Bounds on the spin states of a triangle of two-orbital ions with seven electrons

The cluster has six orbitals and seven electrons, with model parameters in eV:
- ions A and C: orbitals a and b at ε = 0, with a raised by 1; U = 2, J = 0.3
- ion B: orbitals a and b at ε = 0, with a raised by 1; U = 2, J = 0.3
Each atom has Σ εᵢnᵢ + U Σ nᵢ↑nᵢ↓, plus Kanamori's (U − 5J/2)nᵢnⱼ − 2J Sᵢ·Sⱼ + J(c†ᵢ↑c†ᵢ↓cⱼ↓cⱼ↑ + h.c.) for each pair of its orbitals. The hopping −t Σσ (c†ᵢσ cⱼσ + h.c.) has t = 1.4 for A(a)–B(a), B(a)–C(a) and A(a)–C(a); t = 0.7 for A(b)–B(b), B(b)–C(b) and A(b)–C(b).

E(S) is this finite model's lowest energy with total spin S, measured from 9.41 eV, the rounded minimum without hopping. Which spin is lowest, and how much of the Hilbert space does a proof need?

Bounds are rounded outwards (lower ones down, upper ones up, after a tiny safety margin that can shift even round values). Unless stated otherwise, differences and percentages come from the printed numbers.

Write n(s) for an atom with n electrons and spin s. The atomic multiplets used below are
- A and C: 1(1/2) at 0 and 1; 2(0) at 1.956, 2.7 and 4.044; 2(1) at 2.1; 3(1/2) at 5.5 and 6.5; 4(0) at 11
- B: 2(0) at 1.956 and 2.7; 2(1) at 2.1; 3(1/2) at 5.5

Sort the states of spin S into classes by the multiplet on each atom, merging classes that differ by a symmetry of the bond pattern. If a state's parts have lengths xₖ, then ⟨H⟩ ≥ Σ fₖxₖ² − 2Σ τₖₗxₖxₗ, where fₖ is class k's atomic energy and τₖₗ, for l < k, is the norm of the hopping between two classes. So this comparison matrix's lowest eigenvalue bounds E(S) from below. H also conserves the parity of the electron count in each of {A(a), B(a), C(a)} and {A(b), B(b), C(b)}, so each parity sector can have its own matrix, and E(S) is at least the least of their bounds. Numerically a lowest state lies in (even, odd) for S = 1/2 and (odd, even) for S = 3/2. There the matrix has 18 classes for S = 1/2 and eight classes for S = 3/2, of which the table lists the main ones. Hopping within a class lowers f by the amount shown.

class | A B C | f | τ to earlier rows, S = 1/2 | τ to earlier rows, S = 3/2 | x² at the bound, S = 1/2 | true weight
1 | 3(1/2) 2(1) 2(0) | 0.146 | 1.57 within | no such state | 0.142 | 0.453
2 | 3(1/2) 2(1) 2(1) | 0.29 | no such state | 1.05 within | – | –
3 | 3(1/2) 2(0) 2(0) | 0.746 | 0.606 to 1, 1.72 within | no such state | 0.086 | 0.114
4 | 3(1/2) 2(1) 2(0) | 0.89 | no such state | 0.783 to 2, 1.05 within | – | –
5 | 3(1/2) 2(0) 2(0) | 1.002 | 2.40 to 1, 1.39 to 3, 0.0295 within | no such state | 0.049 | 0.137
6 | 3(1/2) 2(1) 2(0) | 1.146 | no such state | 2.19 to 2, 0.979 to 4, 1.41 within | – | –
7 | 3(1/2) 2(1) 2(1) | 1.29 | 0.144 to 1, 1.40 within | no such state | 0.089 | 0.00008
8 | 3(1/2) 3(1/2) 1(1/2) | 1.59 | 2.34 to 1, 2.54 to 3 | no such state | 0.084 | 0.174
9 | 3(1/2) 2(1) 2(0) | 1.89 | 0.0719 to 1, 0.124 to 3, 1.40 to 7, 1.21 within | no such state | 0.080 | 0.00006
10 | 3(1/2) 2(1) 2(0) | 2.234 | 0.201 to 1, 0.979 to 7, 0.343 to 8, 0.490 to 9, 0.366 within | no such state | 0.066 | 0.003
11 | 3(1/2) 3(1/2) 1(1/2) | 2.59 | no such state | 1.98 to 2, 1.98 to 4, 2.08 to 6 | – | –
12 | 4(0) 2(0) 1(1/2) | 3.546 | 1.71 to 1, 0.990 to 3, 0.979 to 5, 2.77 to 8, 0.685 within | no such state | 0.047 | 0.115
13 | 3(1/2) 3(1/2) 1(1/2) | 3.59 | 0.305 to 1, 0.305 to 3, 0.402 to 5, 1.21 to 7, 0.990 to 9, 2.08 to 10 | no such state | 0.101 | 0.00003
14 | 4(0) 2(1) 1(1/2) | 3.69 | no such state | 2.21 to 2, 0.990 to 4, 0.693 to 6, 2.10 to 11, 1.40 within | – | –
the rest | … | … | … | … | 0.256 | 0.004

With their entries unrounded, the whole matrices' lowest eigenvalues are at least −6.884 and −6.162. Next, keep all states below a cut in f. Alone they give an upper bound. Keeping their coupling to the rest, whose own block is replaced by floors from its comparison matrix, gives a lower bound. For S = 1/2 the cuts keep 27, 102 and 192 of 210 states. The last row is a verified diagonalization, and the others took 0.4 s in all.

method | E(1/2) | E(3/2)
classes by charge alone | ≥ −7.763 | ≥ −6.314
classes by multiplet | ≥ −7.934 | ≥ −6.162
classes by multiplet and parity | ≥ −7.934 | ≥ −6.162
cut at 1 eV | [−7.934, −2.739] | [−6.162, −1.924]
cut at 3 eV | [−5.741, −4.052] | [−4.270, −3.235]
cut at 6 eV | [−5.111, −5.110] | [−4.082, −4.081]
all states | [−5.1107, −5.1106] | [−4.0812, −4.0811]

For S = 1/2 the multiplet bound in the sector shown misses the last row's upper end by 1.7734 eV, or 35% of |E(1/2)|, which measures the gain from hopping. Making the true state's couplings between classes all negative accounts for 3% of the unrounded slack; that part is interference around loops of classes. Finer classes needn't help: for S = 1/2, splitting the charge classes by multiplet lowers the bound. The ground state is a doublet, as the same diagonalization puts the spins not shown at or above −1.52 eV, and the quartet is 1029.4 to 1029.6 meV higher. Given its upper bound, the rows down to the cut at 3 eV already exclude the other spin shown.

With every hopping scaled, the bound by multiplet and parity and a numerical eigenvector give these brackets.

factor | E(1/2) | E(3/2) | width/|E(1/2)|
0.25 | [−0.943, −0.768] | [−0.735, −0.373] | 23%
0.5 | [−3.080, −2.126] | [−2.444, −1.496] | 45%
1.5 | [−12.910, −8.191] | [−9.971, −6.790] | 58%
2 | [−17.923, −11.304] | [−13.806, −9.540] | 59%